A moment hierarchy for spins 3/2 on a centred wheel with 11 spokes

All 12 sites have spin s = 3/2. H = Σ J Sᵢ·Sⱼ over 22 bonds:
J = 1 on the path 1–2–…–12, 1–11, 1–12, 2–12, 3–12, 4–12, 5–12, 6–12, 7–12, 8–12, 9–12, 10–12
It has 1.7×10⁷ states and 22 site symmetries. Enclose its ground-state energy E₀.

Bounds are rounded outwards (lower ones down, upper ones up). Gaps and percentages come from the printed bounds.

Luttinger–Tisza. As a matrix, J + diag(μ) ⪰ 0 for μ = 1.92 on {1…11} and 2.81 on {12}. Then H + ½Σ μSᵢ² is a sum of squares, and E₀ ≥ −½Σ μ s(s+1) = −½(11×1.92×3.75 + 2.81×3.75) ≥ −44.869. With s² instead, unentangled states have ⟨H⟩ ≥ −26.922.

Or split H into solvable pieces and their symmetry images, and add up the minima. S(A) sums the spins on the sites A:
  0.25 S₁·S(2,11) ≥ −0.25×(3/2)×(3 + 1) = −1.5 [11 images]
  0.25 S(1,2,12)² ≥ 0.25×(1/2)×(3/2) = 0.1875 [11 images]
Pairs in several pieces get their full J: 0.5 + 2×0.25 = 1 on 1–2; 2×0.5 = 1 on 1–12 (and pairs equivalent by symmetry). Subtract the squares' s(s+1) terms, 8.25×3.75 = 30.9375. So E₀ ≥ −11×1.5 + 11×0.1875 − 30.9375 = −45.375. Luttinger–Tisza's optimum would make 0.25 S₁·S(2,11) ≈ −1.56, below its minimum.

From above, couple spins of sizes a and b to c (a ⊗ b → c), step by step. In a coupled state Sᵢ acts as gᵢS(A) (projection theorem), with g = 1 at first. Joining A to B adds the energy K times the product S(A)·S(B), where K = Σ J gᵢgⱼ over the bonds between them:
  Align S(3,12) to 3: g = 1/2, inner bonds 1×2.25 = 2.25.
  Align S(4,6) to 3: g = 1/2.
  Align S(7,9) to 3: g = 1/2.
  S(7,9) with S₈, 3 ⊗ 3/2 → 3/2: product (3.75 − 12 − 3.75)/2 = −6, K = 2×1×(1/2) = 1, energy −6; g scales by (12 − 6)/3.75 = 8/5 and −3/5.
  S(4,6) with S₅, 3 ⊗ 3/2 → 3/2: product (3.75 − 12 − 3.75)/2 = −6, K = 2×1×(1/2) = 1, energy −6; g scales by (12 − 6)/3.75 = 8/5 and −3/5.
  S(7,8,9) with S₁₁, 3/2 ⊗ 3/2 → 3: product (12 − 3.75 − 3.75)/2 = 2.25, K = 0, energy 0; g scales by 1/2 and 1/2.
  S(3,12) with S(4,5,6), 3 ⊗ 3/2 → 3/2: product (3.75 − 12 − 3.75)/2 = −6, K = 3×1×(1/2)×(4/5) + 1×(−3/5)×(1/2) = 0.9, energy −5.4; g scales by (12 − 6)/3.75 = 8/5 and −3/5.
  S₁ with S(3,4,5,6,12), 3/2 ⊗ 3/2 → 3: product (12 − 3.75 − 3.75)/2 = 2.25, K = 1×(4/5) = 0.8, energy 1.8; g scales by 1/2 and 1/2.
  S(7,8,9,11) with S₁₀, 3 ⊗ 3/2 → 3/2: product (3.75 − 12 − 3.75)/2 = −6, K = 1×(2/5) + 1×(1/2) = 0.9, energy −5.4; g scales by (12 − 6)/3.75 = 8/5 and −3/5.
  S(1,3,4,5,6,12) with S₂, 3 ⊗ 3/2 → 3/2: product (3.75 − 12 − 3.75)/2 = −6, K = 1×(1/2) + 2×1×(2/5) = 1.3, energy −7.8; g scales by (12 − 6)/3.75 = 8/5 and −3/5.
  S(1…6,12) with S(7…11), 3/2 ⊗ 3/2 → 0: product (0 − 3.75 − 3.75)/2 = −3.75, K = 1×(4/5)×(4/5) + 1×(−48/125)×(16/25) + 2×1×(16/25)×(16/25) + 1×(−12/25)×(16/25) + 1×(−3/5)×(16/25) + 1×(16/25)×(4/5) = 3232/3125, energy −3.8784.
So E₀ ≤ 2.25 − 2×6 − 2×5.4 + 1.8 − 7.8 − 3.8784 = −30.4284, with S = 0.

Matrix-product states of spin 1 keeping 10, 30, 100 and 300 multiplets (5 s) certify E₀ ≤ −33.228, −33.744, −33.789 and −33.789. From below, minimize ⟨H⟩ over moments that obey ⟨O†O⟩ ≥ 0 for O in a growing span of operators, and two commutator conditions that any ground state meets. Quadratics are Sᵢ·Sⱼ, Sᵢ×Sⱼ and the symmetric traceless tensors SᵢᵃSⱼᵇ (also with i = j). Gaps are relative to the best trial energy, −33.789:
  the identity and the 12 spins, which is Luttinger–Tisza with the best μ (6 moments, <0.1 s): E₀ ≥ −44.842, gap 33%
  + quadratics on the 22 bonds (53 moments, <0.1 s): E₀ ≥ −36.213, gap 7.2%
  + quadratics on all 66 pairs (132 moments, 0.2 s): E₀ ≥ −34.921, gap 3.4%
  + ⟨[H, Sᵢ·Sⱼ×Sₖ]⟩ = 0 (132 moments, 0.1 s): E₀ ≥ −34.912, gap 3.3%
  + ⟨[O†, [H, O]]⟩ ≥ 0 (132 moments, 0.5 s): E₀ ≥ −34.766, gap 2.9%
  + Sᵢ(Sⱼ·Sₖ) and Sᵢ·Sⱼ×Sₖ on connected sites (743 moments, 2 s): E₀ ≥ −34.276, gap 1.4%
So −2.8564 ≤ E₀/12 ≤ −2.8157. Entanglement gains at least −26.922 + 33.789 = 6.867, and the enclosure's width, 0.487, is 7.1% of that.

The quadratics gain 9.921 in reaching −34.921. That bound falls to −36.230 (13% of the gain lost) without Sᵢ·Sⱼ, falls to −41.914 (70% of the gain lost) without Sᵢ×Sⱼ and falls to −34.931 (under 1% of the gain lost) without the tensors.

Uncertified mean ⟨Sᵢ·Sⱼ⟩ in the last relaxation (trial state in brackets):
  distance 1: −2.55 (−2.59) on 11 pairs like 1–2, −0.56 (−0.48) on 11 pairs like 1–12
  distance 2: 1.72 (1.68) on 11 pairs like 1–3, −1.06 (−1.10) on 11 pairs like 1–4, 0.76 (0.71) on 11 pairs like 1–5, −0.15 (−0.18) on 11 pairs like 1–6
The pieces' gap of 34% arises as the trial state's unrounded correlations give 0.25 S₁·S(2,11) ≈ −1.30 against −1.5 and 0.25 S(1,2,12)² ≈ 1.04 against 0.1875.

With ⟨H⟩ at most the trial energy, quadratics and commutators certify that in any ground state ⟨Sᵢ·Sⱼ⟩, averaged over the 11 pairs like 1–12, is in [−0.9, −0.3], out of [−3.75, 2.25]. Likewise S(S+1) ≤ 20.9, so the total spin is at most 4.